A moment hierarchy for spins 3/2 on a square cupola

All 12 sites have spin s = 3/2. H = Σ J Sᵢ·Sⱼ over 20 bonds:
J = 1 on the path 1–2–…–8, 1–8, 1–9, 2–9, 3–10, 4–10, 5–11, 6–11, 7–12, 8–12, 9–10, 9–12, 10–11, 11–12
It has 1.7×10⁷ states and 8 site symmetries. Enclose its ground-state energy E₀.

Bounds are rounded outwards (lower ones down, upper ones up). Gaps and percentages come from the printed bounds.

Luttinger–Tisza. As a matrix, J + diag(μ) ⪰ 0 for μ = 2 on {1…8} and 3 on {9,10,11,12}. Then H + ½Σ μSᵢ² is a sum of squares, and E₀ ≥ −½Σ μ s(s+1) = −½(8×2×3.75 + 4×3×3.75) ≥ −52.500. With s² instead, unentangled states have ⟨H⟩ ≥ −31.500.

Or split H into solvable pieces and their symmetry images, and add up the minima. S(A) sums the spins on the sites A:
  S(9,11)·S(10,12) ≥ −3×(3 + 1) = −12
  0.5 S(1,2,9)² ≥ 0.5×(1/2)×(3/2) = 0.375; likewise S(3,4,10)², S(5,6,11)² and S(7,8,12)²
  S₁·S₈ ≥ −(3/2)×(3/2 + 1) = −3.75; likewise S₂·S₃, S₄·S₅ and S₆·S₇
Subtract the squares' s(s+1) terms, 6×3.75 = 22.5. So E₀ ≥ −12 + 4×0.375 − 4×3.75 − 22.5 = −48. Luttinger–Tisza's optimum would make S(9,11)·S(10,12) ≈ −15.0, below its minimum.

From above, couple spins of sizes a and b to c (a ⊗ b → c), step by step. In a coupled state Sᵢ acts as gᵢS(A) (projection theorem), with g = 1 at first. Joining A to B adds the energy K times the product S(A)·S(B), where K = Σ J gᵢgⱼ over the bonds between them:
  Align S(1,12) to 3: g = 1/2.
  Align S(2,10) to 3: g = 1/2.
  Align S(4,11) to 3: g = 1/2.
  S₆ with S₇, 3/2 ⊗ 3/2 → 0: product (0 − 3.75 − 3.75)/2 = −3.75, K = 1, energy −3.75.
  S(4,11) with S₅, 3 ⊗ 3/2 → 3/2: product (3.75 − 12 − 3.75)/2 = −6, K = 2×1×(1/2) = 1, energy −6; g scales by (12 − 6)/3.75 = 8/5 and −3/5.
  S(1,12) with S₈, 3 ⊗ 3/2 → 3/2: product (3.75 − 12 − 3.75)/2 = −6, K = 2×1×(1/2) = 1, energy −6; g scales by (12 − 6)/3.75 = 8/5 and −3/5.
  S(4,5,11) with S₉, 3/2 ⊗ 3/2 → 3: product (12 − 3.75 − 3.75)/2 = 2.25, K = 0, energy 0; g scales by 1/2 and 1/2.
  S(2,10) with S₃, 3 ⊗ 3/2 → 3/2: product (3.75 − 12 − 3.75)/2 = −6, K = 2×1×(1/2) = 1, energy −6; g scales by (12 − 6)/3.75 = 8/5 and −3/5.
  S(1,8,12) with S(4,5,9,11), 3/2 ⊗ 3 → 3/2: product (3.75 − 3.75 − 12)/2 = −6, K = 2×1×(1/2)×(4/5) + 1×(2/5)×(4/5) = 1.12, energy −6.72; g scales by (3.75 − 6)/3.75 = −3/5 and 8/5.
  S(1,4,5,8,9,11,12) with S(2,3,10), 3/2 ⊗ 3/2 → 0: product (0 − 3.75 − 3.75)/2 = −3.75, K = 1×(−12/25)×(4/5) + 1×(−3/5)×(16/25) + 2×1×(16/25)×(4/5) + 2×1×(4/5)×(4/5) = 1.536, energy −5.76.
So E₀ ≤ −3.75 − 3×6 − 6.72 − 5.76 = −34.23, with S = 0.

Matrix-product states of spin 0 keeping 10, 30, 100 and 300 multiplets (3 s) certify E₀ ≤ −38.322, −39.074, −39.189 and −39.190. From below, minimize ⟨H⟩ over moments that obey ⟨O†O⟩ ≥ 0 for O in a growing span of operators, and two commutator conditions that any ground state meets. Quadratics are Sᵢ·Sⱼ, Sᵢ×Sⱼ and the symmetric traceless tensors SᵢᵃSⱼᵇ (also with i = j). Gaps are relative to the best trial energy, −39.190:
  the identity and the 12 spins, which is Luttinger–Tisza with the best μ (12 moments, <0.1 s): E₀ ≥ −52.500, gap 34%
  + quadratics on the 20 bonds (123 moments, <0.1 s): E₀ ≥ −40.742, gap 4.0%
  + quadratics on 46 pairs within distance 2 (296 moments, 0.1 s): E₀ ≥ −40.525, gap 3.4%
  + quadratics on all 66 pairs (321 moments, 0.2 s): E₀ ≥ −40.373, gap 3.0%
  + ⟨[H, Sᵢ·Sⱼ×Sₖ]⟩ = 0 (321 moments, 0.2 s): E₀ ≥ −40.345, gap 2.9%
  + ⟨[O†, [H, O]]⟩ ≥ 0 (321 moments, 0.8 s): E₀ ≥ −40.117, gap 2.4%
  + Sᵢ(Sⱼ·Sₖ) and Sᵢ·Sⱼ×Sₖ on connected sites (1626 moments, 4 s): E₀ ≥ −39.450, gap 0.66%
So −3.2875 ≤ E₀/12 ≤ −3.2658. Entanglement gains at least −31.5 + 39.19 = 7.69, and the enclosure's width, 0.26, is 3.4% of that.

The quadratics gain 12.127 in reaching −40.373. That bound falls to −41.257 (7% of the gain lost) without Sᵢ·Sⱼ, falls to −47.652 (60% of the gain lost) without Sᵢ×Sⱼ and falls to −40.403 (under 1% of the gain lost) without the tensors.

Uncertified mean ⟨Sᵢ·Sⱼ⟩ in the last relaxation (trial state in brackets), for 52 of the 66 pairs:
  distance 1: −1.48 (−1.48) on 4 pairs like 1–2, −3.03 (−3.02) on 4 pairs like 1–8, −1.34 (−1.32) on 8 pairs like 1–9, −2.66 (−2.66) on 4 pairs like 9–10
  distance 2: 1.04 (1.04) on 8 pairs like 1–3, 0.92 (0.91) on 8 pairs like 1–10, 1.10 (1.08) on 8 pairs like 1–12
  distance 3: −1.75 (−1.77) on 4 pairs like 1–4
  distance 4: 1.65 (1.66) on 4 pairs like 1–5
The pieces' gap of 22% arises as the trial state's unrounded correlations give S(9,11)·S(10,12) ≈ −10.7 against −12, 0.5 S(1,2,9)² ≈ 1.5 against 0.375 and S₁·S₈ ≈ −3.02 against −3.75.

With ⟨H⟩ at most the trial energy, quadratics and commutators certify that in any ground state ⟨Sᵢ·Sⱼ⟩, averaged over the 8 pairs like 1–9, is in [−1.89, −0.89], out of [−3.75, 2.25]. Likewise S(S+1) ≤ 4.3, so the total spin is at most 1.